Sturmian bounds for He₂H₃⁶⁺ as a piece of the body-centred cubic lattice

Nuclei 1–5, of charges 1, 2, 1, 1, 2, are fixed at (0,0,1), (1,1,0), (2,2,1), (3,3,2) and (4,4,3), in units of 0.5/√3. An electron in ℝ³, at distances r₁, …, r₅ from them, has H = −½Δ − 1/r₁ − 2/r₂ − 1/r₃ − 1/r₄ − 2/r₅ in atomic units. We enclose its ground energy E.

Bounds are rounded outwards (lower ones down, upper ones up), and the ratios Mv/v up for E's lower bound and down for its upper one. Gaps and percentages of −E come from the printed bounds.

The point group is Cs, and no two sites are equivalent. The table gives the distances Rᵢⱼ, the potential of the other charges Zⱼ, and ⟨H⟩ (rounded up) in each nucleus's own 1s orbital. Distances, overlaps and matrices are shown rounded, but used unrounded.
site | to 1 | to 2 | to 3 | to 4 | to 5 | Σ Zⱼ/Rᵢⱼ | 1s energy
1 | 0 | 0.5 | 0.816 | 1.26 | 1.73 | 7.17 | −4.78
2 | 0.5 | 0 | 0.5 | 1 | 1.5 | 6.33 | −7.18
3 | 0.816 | 0.5 | 0 | 0.5 | 1 | 9.22 | −5.43
4 | 1.26 | 1 | 0.5 | 0 | 0.5 | 8.79 | −5.29
5 | 1.73 | 1.5 | 1 | 0.5 | 0 | 4.91 | −6.29
Site 2 gives E ≤ −7.18, and merging all 7 units of charge gives E ≥ −24.5.

In the inner product of −½Δ + k²/2, k/rᵢ = Σₙ Pᵢₙ/n, where Pᵢₙ projects on the n² Sturmians of shell n about site i (hydrogen orbitals, all with exponent k). So H ≥ −k²/2 exactly when K = Σ ZᵢPᵢₙ/n is at most k (Birman–Schwinger). Past shell N, replacing 1/n by 1/(N+1) raises K and gives a lower bound on E, while replacing it by 0 gives an upper bound. As Σₙ Pᵢₙ = 1, either leaves a finite matrix.

For N = 1, K ≤ 3.5 + ½Σ ZᵢPᵢ₁, and that sum's nonzero eigenvalues are those of Mᵢⱼ = S(Rᵢⱼ)Zⱼ, with the overlap S(R) = (1+kR)e^(−kR). For a positive v, the top one lies between the least and greatest (Mv)ᵢ/vᵢ (Collatz–Wielandt). At k = 4.8, S(0.5) = 0.308, S(0.816) = 0.098, S(1) = 0.048, S(1.26) = 0.017, S(1.5) = 0.0061 and S(1.73) = 0.0023. Here are M and a v:
M | 1 | 2 | 3 | 4 | 5 | v | Mv/v
1 | 1 | 0.617 | 0.098 | 0.017 | 0.005 | 2 | 2.034
2 | 0.308 | 2 | 0.308 | 0.048 | 0.012 | 3 | 2.432
3 | 0.098 | 0.617 | 1 | 0.308 | 0.095 | 2 | 2.225
4 | 0.017 | 0.095 | 0.308 | 1 | 0.617 | 1 | 2.554
5 | 0.002 | 0.012 | 0.048 | 0.308 | 2 | 1 | 2.446
So K ≤ 3.5 + 2.554/2 ≤ 4.8, and E ≥ −11.52.
For the upper bound, K ≥ Σ ZᵢPᵢ₁. At k = 3.05, S(0.5) = 0.549, S(0.816) = 0.289, S(1) = 0.192, S(1.26) = 0.104, S(1.5) = 0.057 and S(1.73) = 0.032. Here are M and a v:
M | 1 | 2 | 3 | 4 | 5 | v | Mv/v
1 | 1 | 1.099 | 0.289 | 0.104 | 0.064 | 5 | 3.132
2 | 0.549 | 2 | 0.549 | 0.192 | 0.115 | 7 | 3.188
3 | 0.289 | 1.099 | 1 | 0.549 | 0.384 | 7 | 3.050
4 | 0.104 | 0.384 | 0.549 | 1 | 1.099 | 6 | 3.091
5 | 0.032 | 0.115 | 0.192 | 0.549 | 2 | 5 | 3.120
So K reaches 3.050 ≥ 3.05, and E ≤ −4.65125.

More shells, with k tuned, give these bounds in interval arithmetic. Only functions invariant under Cs are needed, as the ground state is positive.
N | functions | tail 7/(N+1) | lower | upper | gap/(−E) | time
1 | 5 | 7/2 | −11.1 | −4.8 | 77% | 20 ms
2 | 20 | 7/3 | −8.89 | −6.54 | 29% | 10 ms
3 | 50 | 7/4 | −8.41 | −7.57 | 10% | 20 ms
4 | 100 | 7/5 | −8.28 | −7.94 | 4.2% | 30 ms
6 | 280 | 1 | −8.215 | −8.124 | 1.1% | 60 ms
8 | 600 | 7/9 | −8.200 | −8.163 | 0.45% | 0.3 s
12 | 1820 | 7/13 | −8.192 | −8.180 | 0.15% | 4.9 s
From N = 8 to 12 the gap falls like N^−2.8. The upper bound passes site 2's −7.18 by N = 3. An uncertified Ritz calculation in 269 Gaussians gives −8.188.

A cut only misprices the weight beyond it. Here, uncertified, are the N = 12 trial state's weights ⟨Pᵢₙ⟩ in percent, the Gaussians' ⟨1/rᵢ⟩ = −∂E/∂Zᵢ, and the same derivative of the N = 2 lower bound.
site | n=1 | 2 | 3 | 4 | 5 | n>5 | ⟨1/rᵢ⟩ | at N=2
1 | 19.3 | 39.2 | 25.3 | 8.5 | 3.6 | 4.1 | 1.42 | 1.79
2 | 52.5 | 28.6 | 11.0 | 4.5 | 1.5 | 1.9 | 2.02 | 2.66
3 | 54.6 | 31.9 | 10.6 | 0.6 | 0.9 | 1.4 | 2.08 | 2.18
4 | 31.1 | 30.6 | 25.0 | 6.5 | 3.0 | 3.8 | 1.60 | 1.64
5 | 11.8 | 19.1 | 25.6 | 21.5 | 10.3 | 11.7 | 1.09 | 1.40
So ⟨−½Δ⟩ ≈ −8.188 + 1.42 + 2×2.02 + 2.08 + 1.60 + 2×1.09 ≈ 3.1. Cutting only some sites from 8 shells to 2 drops the lower bound from −8.200 to −8.614 for {5} (5.1% of −E), −8.278 for {2} (0.95%), −8.267 for {1} (0.82%), −8.257 for {4} (0.70%) and −8.216 for {3} (0.20%).